Glauber dynamics of a lattice gas on the stack of kagome layers

Every site of the stack of kagome layers (each site has 4 in-plane bonds and 2 interlayer bonds) has a particle (●) or none (○). A configuration's weight has a factor 2 per in-plane bond with both ends occupied, 1/2 per interlayer bond with both ends occupied and 1/8 per particle. At rate 1 each site is redrawn given the rest. Bound the generator's least nonzero decay rate Δ, for all large periodic systems whose sides are multiples of 6 cells.

All bounds and ranges are rounded outwards (lower limits down, upper ones up). The percentage width comes from the printed bounds.

Dobrushin's bound. A one-site difference between two coupled copies heals at rate 1. It spreads to a neighbour no faster than its influence, the total variation by which it changes that neighbour's law. So Δ ≥ 1 − Σ influence. Throughout, outside neighbours are treated as independent, even if shared or adjacent, which only adds cases. A site's law, as one neighbour (the partner) changes, with one row for each value of its odds:
other neighbours | odds ●:○ without the partner | P(●) if the partner is ●, ○ | influence
in-plane bond:
in-plane ●●●, interlayer ●● | 1:4 | 1/3, 1/5 | 2/15
in-plane ●●●, interlayer ●○ | 1:2 | 1/2, 1/3 | 1/6
in-plane ●●●, interlayer ○○ | 1:1 | 2/3, 1/2 | 1/6
in-plane ●●○, interlayer ●● | 1:8 | 1/5, 1/9 | 4/45
in-plane ●○○, interlayer ●● | 1:16 | 1/9, 1/17 | 8/153
in-plane ○○○, interlayer ●● | 1:32 | 1/17, 1/33 | 16/561
interlayer bond:
in-plane ●●●●, interlayer ● | 1:1 | 1/3, 1/2 | 1/6
in-plane ●●●●, interlayer ○ | 2:1 | 1/2, 2/3 | 1/6
in-plane ●●●○, interlayer ● | 1:2 | 1/5, 1/3 | 2/15
in-plane ●●○○, interlayer ● | 1:4 | 1/9, 1/5 | 4/45
in-plane ●○○○, interlayer ● | 1:8 | 1/17, 1/9 | 8/153
in-plane ○○○○, interlayer ● | 1:16 | 1/33, 1/17 | 16/561
Here 1 − (4·1/6 + 2·1/6) is 0, so it fails.

Pairs. Minus the generator is a sum H of projectors hₓ = 1 − (conditional average over site x), which commute unless adjacent, so H² ≥ H + Σ{h,h′} over bonds. Also {h,h′} ≥ −c(h + h′), with c the two sites' maximal correlation given the rest. The largest distinct values:
bond | their odds without each other | joint weights | c²
in-plane | 1:2, 1:2 | [[1,1], [1,2]] | 1²/(2·3·2·3) = 1/36
interlayer | 1:1, 1:1 | [[1,2], [2,2]] | 2²/(3·4·3·4) = 1/36
So the largest c on each bond equals the largest influence, and this gains nothing on Dobrushin.

The coefficient of h may depend on the other sites, which h leaves alone. An exact check shows {h,h′} + ah + a′h′ ≥ 0 with these a, listed by the site's odds without its partner, for partner ●, ○:
interlayer bond: 1:1 → 0.301, 0.088; 2:1 → 0.31, 0.064; 1:2 → 0.267, 0.094; 1:4 → 0.227, 0.07; 1:8 → 0.158, 0.046; 1:16 → 0.273, 0.021
in-plane bond: 1:4 → 0.032, 0.197; 1:8 → 0, 0.16; 1:16 → −0.021, 0.138; 1:32 → 0.002, 0.046; 1:2 → 0.083, 0.239; 1:1 → 0.151, 0.306
Over its bonds, a site's a add up, for example, to 2·0.267 + 0.197 + 3·0 = 0.731 amid in-plane ●●●○, interlayer ●●; 2·0.088 + 3·0.083 + 0.306 = 0.731 amid in-plane ●●●○, interlayer ○○; 2·0.227 + 2·0.16 − 2·0.021 = 0.732 amid in-plane ●●○○, interlayer ●●; 0.267 + 0.07 + 2·0.197 + 2·0 = 0.731 amid in-plane ●●○○, interlayer ●○; 2·0.094 + 2·0.032 + 2·0.239 = 0.73 amid in-plane ●●○○, interlayer ○○; 0.227 + 0.046 + 3·0.16 − 0.021 = 0.732 amid in-plane ●○○○, interlayer ●○; 2·0.07 + 3·0.197 + 0 = 0.731 amid in-plane ●○○○, interlayer ○○. The largest possible sum is 0.732, so Δ ≥ 0.268.

Clusters. A semidefinite program shares the products in H² among the bonds and the connected sets of k sites, so that each set's Σb{h,h′} + Σah is ≥ 0 for every boundary. Then Δ ≥ 1 − Σa, summed over the sets that contain a site.
k | shapes | boundary cases | Δ ≥ (each a constant) | Δ ≥ (each a depends on the neighbours) | unknowns in the latter | seconds
2 | 2 | 42 | none | 0.272 | 24 | 0.03
3 | 4 | 467 | none | 0.317 | 145 | 0.6
Without the positive products of non-neighbours, k = 3 gives 0.301.

Upper bound. Δ ≤ ⟨H²⟩/⟨H⟩ for any test function. Take Σεₓuₓ, with u = 1, 0 on ●, ○ and ε changing sign across interlayer bonds only. With dₓ = hₓuₓ, the ratio is 1 + 2Σ_bonds Re(ε*ε′)⟨dd′⟩/Σ_sites |ε|²⟨d²⟩. Each average lies between its extremes over all boundary conditions of a surrounding patch:
patch | ⟨d²⟩ | ⟨dd′⟩ in-plane | ⟨dd′⟩ interlayer | Δ ≤
12 sites (0.02 s) | 0.074 to 0.189 | −0.0251 to −0.004 | 0.0035 to 0.0174 | 0.879
14 sites (0.04 s) | 0.084 to 0.188 | −0.0249 to −0.005 | 0.004 to 0.0173 | 0.852
20 sites (1 s) | 0.091 to 0.166 | −0.0243 to −0.0074 | 0.0059 to 0.017 | 0.751
Per cell, the last is 1 + (−12·0.0074 − 6·0.0059)/(3·0.166). So 0.317 ≤ Δ ≤ 0.751, a width of 58% of the upper bound.